A biaxial molecular magnet of spin 9/2 in a tilted field: bounds from sums of squares

A giant spin has the anisotropy D S_z² + E′(S_x² − S_y²), with D = −1 and E′ = −0.2, so that z is its easy axis and y its hard one. The Zeeman field is (8, 0, 5). On the 10 states of S = 9/2, with [S_x, S_y] = iS_z,
H = −0.2 S_x² + 0.2 S_y² − S_z² − 8 S_x − 5 S_z.
Bound the lowest eigenvalue E.

Bounds are rounded outwards (lower ones down, upper ones up). Gaps and percentages come from the printed numbers, unless stated otherwise.

A coherent state along the unit vector n has ⟨S_x²⟩ = 18 n_x² + 2.25, so ⟨H⟩ = −3.6 n_x² + 3.6 n_y² − 18 n_z² − 36 n_x − 22.5 n_z − 2.25. At n = (0.62, 0, √0.6156), E ≤ −54.688. At the unrounded minimum the curvatures of ⟨H⟩/S are 10.305 and 16.004, so harmonic fluctuations would lower its −54.6891 by (√16.004 − √10.305)²/4, to −54.8453 (uncertified). With m the projection on the unrounded best n, the states m = 7/2 and 5/2 lie 13.2 and 25.2 above m = 9/2, and |⟨9/2|H|5/2⟩| ≈ 2.14. Mixing m ≥ 5/2 gives E ≤ −54.8699 and m ≥ 1/2 gives E ≤ −54.8766.

Berezin–Lieb. H is an integral over coherent-state projectors, which resolve the identity, of a function found by S_x → 5.5 n_x and S_x² → 5.5·6 n_x² − 2.75. So E is at least that function's minimum on the sphere. The function is −6.6 n_x² + 6.6 n_y² − 33 n_z² − 44 n_x − 27.5 n_z + 2.75. Adding 49.17 (n² − 1) and completing squares, E ≥ 2.75 − 49.17 − 22²/42.57 − 13.75²/16.17 ≥ −69.482.

Real squares. Adding 1.61 times the Casimir S_x² + S_y² + S_z² = 24.75 gives H + 39.8475 = 1.41 S_x² + 1.81 S_y² + 0.61 S_z² − 8 S_x − 5 S_z. Completing each square, E ≥ −39.8475 − 4²/1.41 − 2.5²/0.61 ≥ −61.441. Equality would need the sharp values S_x ≈ 2.84, S_y = 0 and S_z ≈ 4.10, against ΔS_x ΔS_y ≥ |⟨S_z⟩|/2 ≈ 2.05.

Complex squares are positive too, and bring in the commutators:
A = 1.327 S_x + 1.344 iS_y − 3.7805, A†A = 1.760929 S_x² + 1.806336 S_y² − 10.033447 S_x − 1.783488 S_z + 14.29218025,
B = 0.527 S_z − 0.439 iS_y − 1.828, B†B = 0.192721 S_y² + 0.277729 S_z² − 0.231353 S_x − 1.926712 S_z + 3.341584.
With 1.527 times the Casimir,
H + 37.79325 = 1.327 S_x² + 1.727 S_y² + 0.527 S_z² − 8 S_x − 5 S_z = A†A/1.327 + B†B/0.527 + r S_y² − 3.7805²/1.327 − 1.828²/0.527,
where r = 1.727 − 1.344²/1.327 − 0.439²/0.527 ≈ 8.8×10⁻⁵ > 0. So E ≥ −37.79325 − 3.7805²/1.327 − 1.828²/0.527 ≥ −54.905.

Diagonalization gives E ≤ −54.877005, which is about 0.188 below the best coherent state's −54.6891. Gaps are shares of that 0.188. The ground state's unrounded moments give ⟨A†A/1.327⟩ ≈ 0.011, ⟨B†B/0.527⟩ ≈ 0.017 and ⟨r S_y²⟩ ≈ 0.00016. The harmonic estimate is too high by 17%. The best sums of squares of polynomials of degree d in the spin give these bounds, beside the (uncertified) moments of their dual solutions. Each row has its own certificate, which isn't printed, so d = 1 can beat the rounded squares above.
d | operators | E ≥ | gap | ⟨S_x²⟩ | ⟨S_y²⟩ | ⟨S_z²⟩ | ⟨S_x⟩ | ⟨S_z⟩ | time
1 | 4 | −54.904142 | 14% | 9.86 | 1.71 | 13.18 | 2.85 | 3.46 | 20 ms
2 | 9 | −54.877006 | 0.00053% | 9.77 | 1.77 | 13.21 | 2.84 | 3.47 | 40 ms
exact | – | −54.877006 | – | 9.77 | 1.77 | 13.21 | 2.84 | 3.47 | –

For other spins, with the linear terms multiplied by S/4.5, the energy, that scale and each method's gap are below. The row S = 9/2 uses the figures above, and the others unrounded ones.
S | E ≤ | scale | Berezin–Lieb | real squares | d = 1 | d = 2
2 | −11.076 | 0.0900 | 7750% | 3119% | 42% | ≤0.01%
9/2 | −54.877 | 0.188 | 7769% | 3491% | 14% | 0.00053%
9 | −217.743 | 0.360 | 7877% | 3708% | 6.7% | ≤0.01%
18 | −867.589 | 0.704 | 7942% | 3828% | 3.3% | ≤0.01%